Ising model on the strained kagome lattice, with J₁, J₂, J₃, Y and h

The infinite strained kagome lattice has sites (1,−1), (1,1) of type A and (2,0) of type B, repeated with periods (4,0) and (2,2), with metric R² = x² + 4y². Each site has a spin σ = ±1, and H = Σ J σᵢσⱼ + Σ Y σᵢσⱼσₖσₗ − Σ h σᵢ, counting each pair once, with couplings labelled by symmetry class. Y acts on every image of the 4-site cluster (2,0), (−1,1), (1,1), (3,1) (4/3 per site).

class | R² | example | pairs per site
1 | 4 | (−1,1) to (1,1), A–A | 2/3
2 | 5 | (1,1) to (2,0), A–B | 4/3
3 | 13 | (1,1) to (−2,0), A–B | 4/3

Bound the ground-state energy per site, E₀, for (J₁, J₂, J₃, Y, h) = (3, −1, 2, 1, 2), (6, 1, −4, 1, 3) and (5, −4, −1, −1, 3).

With spatial averages M = ⟨σ⟩, C = ⟨σᵢσⱼ⟩ and U = ⟨σᵢσⱼσₖσₗ⟩, the energy per site is E = (2/3)J₁C₁ + (4/3)J₂C₂ + (4/3)J₃C₃ + (4/3)YU − (2/3)hM_A − (1/3)hM_B. An inequality that holds in every state of a small cluster can be averaged over all the cluster's symmetry images. That makes it a linear constraint on these moments in any configuration, periodic or not. Below, a, b, c, … are the values on a cluster's sites, in order, and brackets give the classes of their pairs. Each step adds a constraint that the last optimum violates, and minimizes E again. The steps were picked from a wider search, with the final certificate known.

For (3, −1, 2, 1, 2), E = −(4/3)M_A − (2/3)M_B + 2C₁ − (4/3)C₂ + (8/3)C₃ + (4/3)U. Term by term, E ≥ −28/3 at the moments (M_A, M_B, C₁, C₂, C₃, U) = (1, 1, −1, 1, −1, −1).
On the pair a (−1,1), b (1,1) [types AA; in class 1], L₁ = ⟨(1−a)(1−b)⟩ = 1 − 2M_A + C₁ ≥ 0. It was −2 at the last optimum; now linear programming gives E ≥ −8 at (0, 1, −1, 1, −1, −1).
On (−2,0), (1,1) [types BA; in class 3], L₂ = ⟨(1−a)(1−b)⟩ = 1 − M_A − M_B + C₃ ≥ 0. It was −1; now E ≥ −22/3 at (0, 0, −1, 1, −1, −1).
On the triangle a (−1,1), b (1,1), c (0,2) [types AAB; ab in class 1; ac, bc in 2], ⟨(a+b−c)²⟩ = 3 + 2C₁ − 4C₂ ≥ 1, as the sum is odd, so L₃ = 1 + C₁ − 2C₂ ≥ 0. It was −2; now E ≥ −6 at (0, 0, −1, 0, −1, −1).
On (2,0), (−1,1), (1,1) [types BAA; bc in 1; ac in 2; ab in 3], (a+b+c)² ≥ 1 gives L₄ = 1 + C₁ + C₂ + C₃ ≥ 0. It was −1; now E ≥ −16/3 at (1/3, −1/3, −1/3, 1/3, −1, −1).
On a (2,0), b (−1,1), c (1,1), d (3,1) [types BAAA], add these lines, whose means follow the arrows:
  cd → C₁
  ab → C₃
  abcd → U
Over 2⁴ states the least sum is −1, so L₅ = 1 + C₁ + C₃ + U ≥ 0. It was −4/3; now E ≥ −4 at (1, −1, 1, 1, −1, −1).
On (2,0), (1,1) [types BA; in class 2], L₆ = ⟨(1+a)(1−b)⟩ = 1 − M_A + M_B − C₂ ≥ 0. It was −2; now E ≥ −32/9 at (1/3, −1/3, −1/3, 1/3, −1, 1/3).
The certificate is E + 32/9 = (1/9)L₁ + (8/9)L₂ + (5/9)L₃ + (4/3)L₅ + (2/9)L₆ + (4/9)(1 + C₃), in which no term is negative. From above, a search of periodic cells suggests σ = −1 only where x ≡ 0, 1, 2 mod 6 (9-site cell). Per cell 4 of 6, 4 of 12 and 12 of 12 pairs are antiparallel, which matches the optimum, so E₀ = −32/9.
Relative to the ordering energy (a uniformly random configuration’s energy minus this one’s), 32/9, the gap went 163%, 125%, 106%, 69%, 50%, 13%, 0, and dropping one constraint reopens it to 50% (L₂), 31% (L₃), 50% (L₅) or 13% (L₆). Dropping just L₁ costs nothing. For general couplings the multipliers are (8J₁ + 8J₂ − 16Y + h)/18 on L₁, (8Y + 4h − 4J₁ − 4J₂)/9 on L₂, (4J₁ − 8J₂ − 8Y − h)/18 on L₃, 4Y/3 on L₅, (8Y + h − 4J₁ − 4J₂)/9 on L₆ and (4J₁ + 4J₂ + 12J₃ − 20Y − 4h)/9 on (1 + C₃). Varying h alone, the proof holds for 0 ≤ h ≤ 3.

For (6, 1, −4, 1, 3), E = −2M_A − M_B + 4C₁ + (4/3)C₂ − (16/3)C₃ + (4/3)U. With L₁ to L₆, E ≥ −13 at (0, 1, −1, −1, 1, −1).
On the sites of L₆, L₇ = ⟨(1−a)(1−b)⟩ = 1 − M_A − M_B + C₂ ≥ 0. It was −1; now E ≥ −12 at (0, 0, −1, −1, 1, −1).
On the sites of L₃, (a+b+c)² ≥ 1 gives L₈ = 1 + C₁ + 2C₂ ≥ 0. It was −2; now E ≥ −35/3 at (0, 1, −1, 0, 1, −1).
On the sites of L₂, L₉ = ⟨(1−a)(1+b)⟩ = 1 + M_A − M_B − C₃ ≥ 0. It was −1; now E ≥ −32/3 at (0, 0, −1, 0, 1, −1).
On the sites of L₄, (b+c−a)² ≥ 1 gives L₁₀ = 1 + C₁ − C₂ − C₃ ≥ 0. It was −1; now E ≥ −85/9 at (1/3, 1/3, −1/3, −1/3, 1, −1).
On the sites of L₅, add:
  −cd → −C₁
  −ab → −C₃
  abcd → U
Over 2⁴ states the least sum is −1, so L₁₁ = 1 − C₁ − C₃ + U ≥ 0. It was −2/3; now E ≥ −77/9 at (1/3, 1/3, −1/3, −1/3, 1, −1/3).
The certificate is E + 77/9 = (3/2)L₁ + (31/18)L₈ + L₉ + (19/9)L₁₀ + (4/3)L₁₁ + (8/9)(1 − C₃). Take σ = −1 only where x ≡ 0 mod 3 (9-site cell). Per cell 4 of 6, 8 of 12 and 0 of 12 pairs are antiparallel, which matches the optimum, so E₀ = −77/9.
Relative to the ordering energy, 77/9, the gap went 52%, 40%, 36%, 25%, 10%, 0, and dropping one constraint reopens it to 7.8% (L₁), 40% (L₈), 25% (L₁₀) or 10% (L₁₁). Dropping just L₉ costs nothing. As M_A = 1/3 − (1/2)L₁ + (1/6)L₈ + (1/3)L₁₀ − (1/3)(1 − C₃), any configuration within ε of E₀ has 1/3 − (3/8)ε ≤ M_A ≤ 1/3 + (3/19)ε.

For (5, −4, −1, −1, 3), E = −2M_A − M_B + (10/3)C₁ − (16/3)C₂ − (4/3)C₃ − (4/3)U. With L₁ to L₁₁, E ≥ −23/3 at (1, 1, 1, 1, 1, 1).
The certificate is E + 23/3 = L₁ + (7/3)L₃ + (1 − M_B) + (2/3)(1 − C₂) + (4/3)(1 − C₃) + (4/3)(1 − U). Take σ = +1 everywhere. Per cell 0 of 2, 0 of 4 and 0 of 4 pairs are antiparallel, which matches the optimum, so E₀ = −23/3.
Relative to the ordering energy, 23/3, dropping one constraint reopens the gap to 13% (L₃). Dropping just L₁ costs nothing. For general couplings the multipliers are h/3 on L₁, (2J₁ − h)/3 on L₃, h/3 on (1 − M_B), (2h − 4J₁ − 4J₂)/3 on (1 − C₂), −4J₃/3 on (1 − C₃) and −4Y/3 on (1 − U). Varying h alone, the proof holds for 2 ≤ h ≤ 10.

The searches whose results were kept took 0.4 s.